Four particles on a line with contact forces, of masses 4, 1, 4 and 1

In the 1D continuum (ħ = 1), four particles with masses 4, 1, 4 and 1 have
H = p₁²/8 + p₂²/2 + p₃²/8 + p₄²/2 + δ(x₁₂) − δ(x₁₃) − 6δ(x₁₄) − 3δ(x₂₃) + δ(x₂₄) − 2δ(x₃₄).
E is the bottom of the spectrum at zero total momentum, with no exchange symmetry imposed. Here xᵢⱼ = xᵢ − xⱼ.

Final and intermediate bounds are rounded outwards (lower ones down, upper ones up). Percentage gaps come from the printed bounds.

1. Pairs. If the momentum k is conjugate to a separation x, the lowest level of ak² − gδ(x) is −g²/(4a). A sum of such terms is at least the sum of their minima, and repulsions can be dropped. If each particle splits its kinetic energy equally among its attractive pairs, they get a = 5/48, 5/16, 13/24, 7/24, and E ≥ −(1/(5/48) + 36/(5/16) + 9/(13/24) + 4/(7/24))/4 = −17646/455 ≥ −38.79.

2. Local energy. The kinks of ψ = exp(−0.1(−8|x₁₂| + 20|x₁₃| + 48|x₁₄| + 24|x₂₃| − 5|x₂₄| + 16|x₃₄|)) cancel every δ. With the particles in a given order, ψ decays along each gap at a rate that sums the coefficients across it. Let Q = Σ (change of rate at a particle)²/(its mass). With rates in units of 0.1, Hψ/ψ = −0.005Q. Up to symmetry the orders are
1234: rates 60, 87, 59; Q = 60²/4 + 27² + 28²/4 + 59² = 5306
1243: rates 60, 87, 60; Q = 60²/4 + 27² + 27² + 60²/4 = 3258
1324: rates 60, 80, 59; Q = 60²/4 + 20²/4 + 21² + 59² = 4922
1342: rates 60, 80, 11; Q = 60²/4 + 20²/4 + 69² + 11² = 5882
1423: rates 60, 23, 60; Q = 60²/4 + 37² + 37² + 60²/4 = 4538
1432: rates 60, 23, 11; Q = 60²/4 + 37² + 12²/4 + 11² = 2426
2134: rates 11, 87, 59; Q = 11² + 76²/4 + 28²/4 + 59² = 5242
2143: rates 11, 87, 60; Q = 11² + 76²/4 + 27² + 60²/4 = 3194
2314: rates 11, 23, 59; Q = 11² + 12²/4 + 36²/4 + 59² = 3962
2413: rates 11, 80, 60; Q = 11² + 69² + 20²/4 + 60²/4 = 5882
3124: rates 60, 80, 59; Q = 60²/4 + 20²/4 + 21² + 59² = 4922
3214: rates 60, 23, 59; Q = 60²/4 + 37² + 36²/4 + 59² = 6074
By Barta's inequality the worst order, 3214, gives E ≥ −0.005·6074 = −30.37.

3. The same ψ as a trial state. An order's weight is its relative multiplicity (1 unless marked) over the product of its rates:
Σ weights = 1/307980 + 1/313200 + 1/283200 + 1/52800 + 1/82800 + 1/15180 + 1/56463 + 1/57420 + 1/14927 + 1/52800 + 1/283200 + 1/81420 ≤ 0.00024374,
Σ weights·Q = 5306/307980 + 3258/313200 + 4922/283200 + 5882/52800 + 4538/82800 + 2426/15180 + 5242/56463 + 3194/57420 + 3962/14927 + 5882/52800 + 4922/283200 + 6074/81420 ≥ 0.98830,
so E ≤ −0.005·0.98830/0.00024374 ≤ −20.27.

Result: −30.37 ≤ E ≤ −20.27. Relative to the trial state's total binding, 20.27, the gaps are 91.4% (equal shares) and 49.8% (local energy). Orders equivalent to 3214 hold 5.0% of ψ², and those equivalent to 2314, with the largest weight, hold 27.5%.

The same argument bounds each pair of fragments. Their largest Q (0 for one without attraction) add up to one of these values, each shown for one split:
234 and 1: 40²/4 + 29² + 11² = 1362
134 and 2: 68²/4 + 4²/4 + 64² = 5256
124 and 3: 40²/4 + 53² + 13² = 3378
123 and 4: 12²/4 + 32² + 44²/4 = 1544
34 and 12: 16²/4 + 16² = 320
24 and 13: 20²/4 + 20²/4 = 200
23 and 14: 24² + 24²/4 + 48²/4 + 48² = 3600
So the break-up threshold is at least −0.005·5256 = −26.28, which is too low for −20.27 to prove binding.

Second case. Four particles with masses 4, 1, 4 and 1 have
H = p₁²/8 + p₂²/2 + p₃²/8 + p₄²/2 − δ(x₁₂) − 6δ(x₁₃) − 2δ(x₁₄) − 3δ(x₂₃) − 4δ(x₂₄) − 4δ(x₃₄).

1. Pairs. If each particle splits its kinetic energy equally among its pairs, they get a = 5/24, 1/12, 5/24, 5/24, 1/3, 5/24, and E ≥ −(1/(5/24) + 36/(1/12) + 4/(5/24) + 9/(5/24) + 16/(1/3) + 16/(5/24))/4 = −156.

2. Local energy. The kinks of ψ = exp(−0.4(2|x₁₂| + 30|x₁₃| + 4|x₁₄| + 6|x₂₃| + 5|x₂₄| + 8|x₃₄|)) cancel every δ. With rates in units of 0.4, Hψ/ψ = −0.08Q. Up to symmetry the orders are
1234: rates 36, 45, 17; Q = 36²/4 + 9² + 28²/4 + 17² = 890
1243: rates 36, 45, 44; Q = 36²/4 + 9² + 1² + 44²/4 = 890
1324: rates 36, 20, 17; Q = 36²/4 + 16²/4 + 3² + 17² = 686
1342: rates 36, 20, 13; Q = 36²/4 + 16²/4 + 7² + 13² = 606
1423: rates 36, 45, 44; Q = 36²/4 + 9² + 1² + 44²/4 = 890
1432: rates 36, 45, 13; Q = 36²/4 + 9² + 32²/4 + 13² = 830
2134: rates 13, 45, 17; Q = 13² + 32²/4 + 28²/4 + 17² = 910
2143: rates 13, 45, 44; Q = 13² + 32²/4 + 1² + 44²/4 = 910
2314: rates 13, 45, 17; Q = 13² + 32²/4 + 28²/4 + 17² = 910
2413: rates 13, 20, 44; Q = 13² + 7² + 24²/4 + 44²/4 = 846
3124: rates 44, 20, 17; Q = 44²/4 + 24²/4 + 3² + 17² = 926
3214: rates 44, 45, 17; Q = 44²/4 + 1² + 28²/4 + 17² = 970
By Barta's inequality the worst order, 3214, gives E ≥ −0.08·970 = −77.6.

3. The same ψ as a trial state.
Σ weights = 1/27540 + 1/71280 + 1/12240 + 1/9360 + 1/71280 + 1/21060 + 1/9945 + 1/25740 + 1/9945 + 1/11440 + 1/14960 + 1/33660 ≤ 0.00072432,
Σ weights·Q = 890/27540 + 890/71280 + 686/12240 + 606/9360 + 890/71280 + 830/21060 + 910/9945 + 910/25740 + 910/9945 + 846/11440 + 926/14960 + 970/33660 ≥ 0.60051,
so E ≤ −0.08·0.60051/0.00072432 ≤ −66.32.

Result: −77.6 ≤ E ≤ −66.32. Relative to the trial state's total binding, 66.32, the gaps are 135% (equal shares) and 17.0% (local energy). Orders equivalent to 3214 hold 4.1% of ψ², and those equivalent to 1342, with the largest weight, hold 14.8%.

The same argument bounds each pair of fragments. Their largest Q add up to one of these values, each shown for one split:
234 and 1: 11² + 2²/4 + 13² = 291
134 and 2: 38²/4 + 26²/4 + 12² = 674
124 and 3: 7² + 2²/4 + 9² = 131
123 and 4: 32²/4 + 4² + 36²/4 = 596
34 and 12: 8²/4 + 8² + 2²/4 + 2² = 85
24 and 13: 5² + 5² + 30²/4 + 30²/4 = 500
23 and 14: 6² + 6²/4 + 4²/4 + 4² = 65
So the break-up threshold is at least −0.08·674 = −53.92, and the cluster is bound by at least 12.4.

Third case. Four particles with masses 1, 4, 4 and 1 have
H = p₁²/2 + p₂²/8 + p₃²/8 + p₄²/2 − δ(x₁₃) − δ(x₁₄) − 2δ(x₂₃) − 2δ(x₂₄) − 2δ(x₃₄).

1. Pairs. If each particle splits its kinetic energy equally among its attractive pairs, they get a = 7/24, 5/12, 5/48, 11/48, 5/24, and E ≥ −(1/(7/24) + 1/(5/12) + 4/(5/48) + 4/(11/48) + 4/(5/24))/4 = −1557/77 ≥ −20.23.

2. Local energy. The kinks of ψ = exp(−0.1(8|x₁₃| + 5|x₁₄| + 40|x₂₃| + 16|x₂₄| + 16|x₃₄|)) cancel every δ. With rates in units of 0.1, Hψ/ψ = −0.005Q. Up to symmetry the orders are
1234: rates 13, 69, 37; Q = 13² + 56²/4 + 32²/4 + 37² = 2578
1243: rates 13, 69, 64; Q = 13² + 56²/4 + 5² + 64²/4 = 2002
1324: rates 13, 61, 37; Q = 13² + 48²/4 + 24²/4 + 37² = 2258
1342: rates 13, 61, 56; Q = 13² + 48²/4 + 5² + 56²/4 = 1554
1423: rates 13, 40, 64; Q = 13² + 27² + 24²/4 + 64²/4 = 2066
1432: rates 13, 40, 56; Q = 13² + 27² + 16²/4 + 56²/4 = 1746
2134: rates 56, 69, 37; Q = 56²/4 + 13² + 32²/4 + 37² = 2578
2143: rates 56, 69, 64; Q = 56²/4 + 13² + 5² + 64²/4 = 2002
2314: rates 56, 40, 37; Q = 56²/4 + 16²/4 + 3² + 37² = 2226
2413: rates 56, 61, 64; Q = 56²/4 + 5² + 3² + 64²/4 = 1842
3124: rates 64, 61, 37; Q = 64²/4 + 3² + 24²/4 + 37² = 2546
3214: rates 64, 40, 37; Q = 64²/4 + 24²/4 + 3² + 37² = 2546
By Barta's inequality a worst order, 1234, gives E ≥ −0.005·2578 = −12.89.

3. The same ψ as a trial state.
Σ weights = 1/33189 + 1/57408 + 1/29341 + 1/44408 + 1/33280 + 1/29120 + 1/142968 + 1/247296 + 1/82880 + 1/218624 + 1/144448 + 1/94720 ≤ 0.00021370,
Σ weights·Q = 2578/33189 + 2002/57408 + 2258/29341 + 1554/44408 + 2066/33280 + 1746/29120 + 2578/142968 + 2002/247296 + 2226/82880 + 1842/218624 + 2546/144448 + 2546/94720 ≥ 0.45245,
so E ≤ −0.005·0.45245/0.00021370 ≤ −10.58.

Result: −12.89 ≤ E ≤ −10.58. Relative to the trial state's total binding, 10.58, the gaps are 91.2% (equal shares) and 21.8% (local energy). Orders equivalent to 1234 hold 14.1% of ψ², and those equivalent to 1432, with the largest weight, hold 16.1%.

The same argument bounds each pair of fragments. Their largest Q add up to one of these values, each shown for one split:
234 and 1: 56²/4 + 24²/4 + 32² = 1952
134 and 2: 13² + 8²/4 + 21² = 626
124 and 3: 5² + 16²/4 + 21² = 530
123 and 4: 8² + 40²/4 + 48²/4 = 1040
34 and 12: 16²/4 + 16² = 320
24 and 13: 16²/4 + 16² + 8² + 8²/4 = 400
23 and 14: 40²/4 + 40²/4 + 5² + 5² = 850
So the break-up threshold is at least −0.005·1952 = −9.76, and the cluster is bound by at least 0.82.